Casimir bounds for Fe₅ as a sulfide-bridged cubane with a dangling site

Sites 1, 2, 3, 4 are Fe³⁺ (s = 5/2); site 5 is Fe²⁺ (s = 2). H = Σ J Sᵢ·Sⱼ over 7 bonds (model values, cm⁻¹):
J = 200 on 1–2, 1–3, 1–4, 2–3, 2–4, 3–4
J = 150 on 4–5
Bound E₀, the lowest of its 6480 energies, by splitting H into solvable pieces.

Bounds are rounded outwards (lower ones down, upper ones up). Gaps, the slack and its shares come from the printed numbers.

If H is a sum of pieces, E₀ is at least the sum of their lowest eigenvalues. S(A) sums the spins on the sites A, so S(A)² = Σ s(s+1) + 2Σ Sᵢ·Sⱼ. Two such spins of sizes a and b, coupled to c (written a ⊗ b → c), have S(A)·S(B) = [c(c+1) − a(a+1) − b(b+1)]/2. Images are under the 6 symmetries generated by (2 3) and (1 2).

Minimizing each bond, E₀ ≥ −6×200×(5/2)×(5/2 + 1) − 150×2×(5/2 + 1) = −11550. That would need S₄·S(1,2,3,5) = −3×8.75 − 7 = −33.25, below its minimum −26.25.

A star is a site with some of its neighbours. A linear program shares the couplings among stars:
  100 S₄·S(1,2,3,5) ≥ −100×(5/2)×(19/2 + 1) = −2625
  100 S₁·S(2,3,4) ≥ −100×(5/2)×(15/2 + 1) = −2125; likewise S₂·S(1,3,4) and S₃·S(1,2,4)
  50 S₄·S₅ ≥ −50×2×(5/2 + 1) = −350
Pairs in several pieces get their full J: 2×100 = 200 on 1–2, 1–4; 100 + 50 = 150 on 4–5 (and pairs equivalent by symmetry). So E₀ ≥ −2625 − 3×2125 − 350 = −9350. No weights do better: ⟨Sᵢ·Sⱼ⟩ = −89/12 on 1–2, 1–3, 2–3; −77/12 on 1–4, 2–4, 3–4; −7 on 4–5 obeys all such inequalities at this energy. But it makes S(1,2,3,4)² = 35 + 2×(−3×89/12 − 3×77/12) = −48, below its minimum 0.

Adding triangles and tetrahedra:
  100 S(1,2,3,4)² ≥ 0
  150 S₄·S₅ ≥ −150×2×(5/2 + 1) = −1050
Subtract the squares' s(s+1) terms, 400×8.75 = 3500. So E₀ ≥ −1050 − 3500 = −4550. Bicliques such as S(1,2)·S(3,4) gain nothing.

S(A)², S(B)² and S(A)·S(B) commute, so mixed pieces are solvable too, bonded or not:
  150 S₄·S(1,2,3,5) + 40 S(1,2,3,5)² is least at 5/2 ⊗ 9/2 → 2: 150×(−13.75) + 40×24.75 = −1072.5
  50 S₄·S(1,2,3) + 30 S(1,2,3)² is least at 5/2 ⊗ 5/2 → 0: 50×(−8.75) + 30×8.75 = −175
  −80 S₅·S(1,2,3) + 30 S(1,2,3)² is least at 2 ⊗ 5/2 → 9/2: −80×5 + 30×8.75 = −137.5
Pairs in several pieces get their full J: 80 + 2×60 = 200 on 1–2; 150 + 50 = 200 on 1–4; 80 − 80 = 0 on 1–5. Subtract the squares' s(s+1) terms, 300×8.75 + 40×6 = 2865. So E₀ ≥ −1072.5 − 175 − 137.5 − 2865 = −4250.

Any state's mean energy bounds E₀ from above. A collinear state with 2, 4 down frustrates 1–3, 2–4 and gives −4×1250 − 750 + 2×1250 = −3250. In a coupled state Sᵢ acts as gᵢS(A) (projection theorem), with g = 1 at first. Joining A to B adds the energy K times the product S(A)·S(B), where K = Σ J gᵢgⱼ over the bonds between them:
  Align S(2,5) to 9/2: g = 4/9 for s = 2 and 5/9 for s = 5/2.
  S₁ with S₃, 5/2 ⊗ 5/2 → 0: product (0 − 8.75 − 8.75)/2 = −8.75, K = 200, energy −1750.
  S(2,5) with S₄, 9/2 ⊗ 5/2 → 2: product (6 − 24.75 − 8.75)/2 = −13.75, K = 200×(5/9) + 150×(4/9) = 1600/9, energy −22000/9.
So E₀ ≤ −1750 − 22000/9 = −37750/9, with S = 2 carried by S(2,4,5).

method | certified E₀ | relative gap to −4199.3
7 bonds | ≥ −11550.0 | 175%
+ 23 stars | ≥ −9350.0 | 123%
+ 5 triangles and tetrahedra | ≥ −4550.0 | 8.4%
+ 3 bicliques | ≥ −4550.0 | 8.4%
3 pieces as above | ≥ −4250.0 | 1.2%
SDP, ⟨O†O⟩ ≥ 0 for O linear in the spins (4 moments, <0.1 s) | ≥ −4586.9 | 9.2%
SDP, O quadratic (20 moments, <0.1 s) | ≥ −4218.1 | 0.45%
collinear | ≤ −3250.0 | 23%
coupled | ≤ −4194.4 | 0.12%
diagonalization (blocks ≤ 105, <0.1 s) | −4199.4 to −4199.3 | 0

Uncertified ⟨Sᵢ·Sⱼ⟩, averaged over images, in one of the degenerate ground states (coupled state in brackets): −2.92 (−2.92) on 1–2, −2.61 (−2.55) on 1–4, −5.90 (−6.11) on 4–5. The last split's slack, −4199.3 + 4250 = 50.7, divides among its pieces by how far their means in that state (from unrounded correlations) exceed their minima:
piece | mean | minimum | share with images
50 S₄·S(1,2,3) + 30 S(1,2,3)² | −128.7 | −175 | 91%
−80 S₅·S(1,2,3) + 30 S(1,2,3)² | −135.2 | −137.5 | 5%
150 S₄·S(1,2,3,5) + 40 S(1,2,3,5)² | −1070.5 | −1072.5 | 4%

Diagonalization finds S = 2 for the ground state. It puts other total spins, led by 1, above −4181.9, so at least 17.4 cm⁻¹ higher.